Temple and Schur bounds for Fe₄ as a sulfide-bridged chain

Sites 1, 4 are Fe³⁺ (s = 5/2); sites 2, 3 are Fe²⁺ (s = 2). H = Σ J Sᵢ·Sⱼ over 3 bonds (model values, cm⁻¹):
J = 230 on 1–2
J = 200 on 3–4
J = 130 on 2–3
Bound E(S), the lowest energy of total spin S, and find the ground state's spin.

Bounds are rounded outwards (lower ones down, upper ones up), and the squared elements w and the terms of Schur's sum are rounded up. Errors and differences come from the printed numbers.

With S(…) summing spins, H is H₀ = 230 S₁·S₂ + 200 S₃·S₄ plus V = 130 S₂·S₃. If S(1,2) and S(3,4) have spins a and b, H₀ has Kambe's levels ε = 115 a(a+1) + 100 b(b+1) − 3171.25. Also 130 S₂·S₃ ≥ −130×2×(2 + 1) = −780.

By Weyl, a sector's nth level is at least its nth ε − 780; ρ is this bound for n = 2. Its first Kambe state has ⟨H⟩ = η ≥ E, where each bond of V adds J × projection factors × the dot product of the groups it joins. V's squared elements w to other states follow from 6j symbols, and only nonzero ones are listed. Temple gives E ≥ η − Σw/(ρ − η) if η < ρ. The Schur complement gives E ≥ L if L < ρ and Σ w/(ε − 780 − L) ≤ η − L.

S = 0, 5 multiplets: (a, b) = (1/2, 1/2) at ε = −3010, (3/2, 3/2) at −2365, (5/2, 5/2) at −1290, (7/2, 7/2) at 215, …
  η = −3010 + 130×(−4/3)×(−4/3)×(−3/4) = −9550/3, between −3183.4 and −3183.3, and ρ = −3145.
  To (3/2, 3/2) at −2365: w = 130²×98/9 < 184023
  Temple: E ≥ −3183.4 − 184023/38.3 ≥ −7989, worse than Weyl's −3790.
  Schur: L = −3594 works, as 184023/449 ≤ 409.9 ≤ 410.6.

S = 1, 13 multiplets: (a, b) = (1/2, 1/2) at ε = −3010, (1/2, 3/2) at −2710, (3/2, 1/2) at −2665, (3/2, 3/2) at −2365, …
  η = −3010 + 130×(−4/3)×(−4/3)×(1/4) = −26570/9, between −2952.3 and −2952.2, and ρ = −3490.
  To (1/2, 3/2) at −2710: w = 130²×224/81 < 46736
  To (3/2, 1/2) at −2665: w = 130²×224/81 < 46736
  To (3/2, 3/2) at −2365: w = 130²×490/81 < 102235
  Temple fails, as η ≥ ρ.
  Schur: L = −3656 works, as 46736/166 + 46736/211 + 102235/511 ≤ 281.6 + 221.5 + 200.1 = 703.2 ≤ 703.7.

S = 2, 18 multiplets: (a, b) = (1/2, 3/2) at ε = −2710, (3/2, 1/2) at −2665, (3/2, 3/2) at −2365, (1/2, 5/2) at −2210, …
  η = −2710 + 130×(−4/3)×(2/15)×(3/4) = −8182/3, between −2727.4 and −2727.3, and ρ = −3445.
  To (3/2, 1/2) at −2665: w = 130²×49/9 < 92012
  To (3/2, 3/2) at −2365: w = 130²×28/225 < 2104
  To (1/2, 5/2) at −2210: w = 130²×64/25 = 43264
  To (3/2, 5/2) at −1865: w = 130²×98/25 = 66248
  Temple fails, as η ≥ ρ.
  Schur: L = −3577 works, as 92012/132 + 2104/432 + 43264/587 + 66248/932 ≤ 697.1 + 4.9 + 73.8 + 71.1 = 846.9 ≤ 849.6. Weyl's −3490 is better.

S = 3, 20 multiplets: (a, b) = (3/2, 3/2) at ε = −2365, (1/2, 5/2) at −2210, (5/2, 1/2) at −2090, (3/2, 5/2) at −1865, …
  η = −2365 + 130×(2/15)×(2/15)×(9/4) = −2359.8, and ρ = −2990.
  To (1/2, 5/2) at −2210: w = 130²×28/5 = 94640
  To (5/2, 1/2) at −2090: w = 130²×28/5 = 94640
  To (3/2, 5/2) at −1865: w = 130²×64/625 < 1731
  To (5/2, 3/2) at −1790: w = 130²×64/625 < 1731
  To (5/2, 5/2) at −1290: w = 130²×1296/625 < 35044
  Temple fails, as η ≥ ρ.
  Schur: L = −3185 works, as 94640/195 + 94640/315 + 1731/540 + 1731/615 + 35044/1115 ≤ 485.4 + 300.5 + 3.3 + 2.9 + 31.5 = 823.6 ≤ 825.2. Weyl's −3145 is better.

Diagonalization certifies −3380.868 ≤ E(0) ≤ −3380.867. Errors from that upper end, relative to η − E ≈ −3183.3 + 3380.867 = 197.567, with Schur and Ritz keeping the lowest Kambe states exactly:
  Weyl: ≥ −3790 (207%)
  Temple: ≥ −7989 (2332%)
  1 state: ≥ −3594 (108%), ≤ −3183.3 (100%)
  2 states: ≥ −3387.2 (3.2%), ≤ −3368 (6.5%)
  3 states: ≥ −3380.895 (0.014%), ≤ −3380.69 (0.090%)
Second-order perturbation theory, −3183.3 − 184023/645 ≈ −3469, is too low by 45% of η − E.

For other spins Weyl gives E(4) ≥ −2645 from (3/2, 5/2), E(5) ≥ −2070 from (5/2, 5/2), E(6) ≥ −1370 from (5/2, 7/2), and no less for the rest. That leaves S = 0, 1 and 2 open. With every sector diagonalized, E(0) ≤ −3380.867 and any other spin has E ≥ −3305.9, so 0 is lowest, by at least 74.967 cm⁻¹.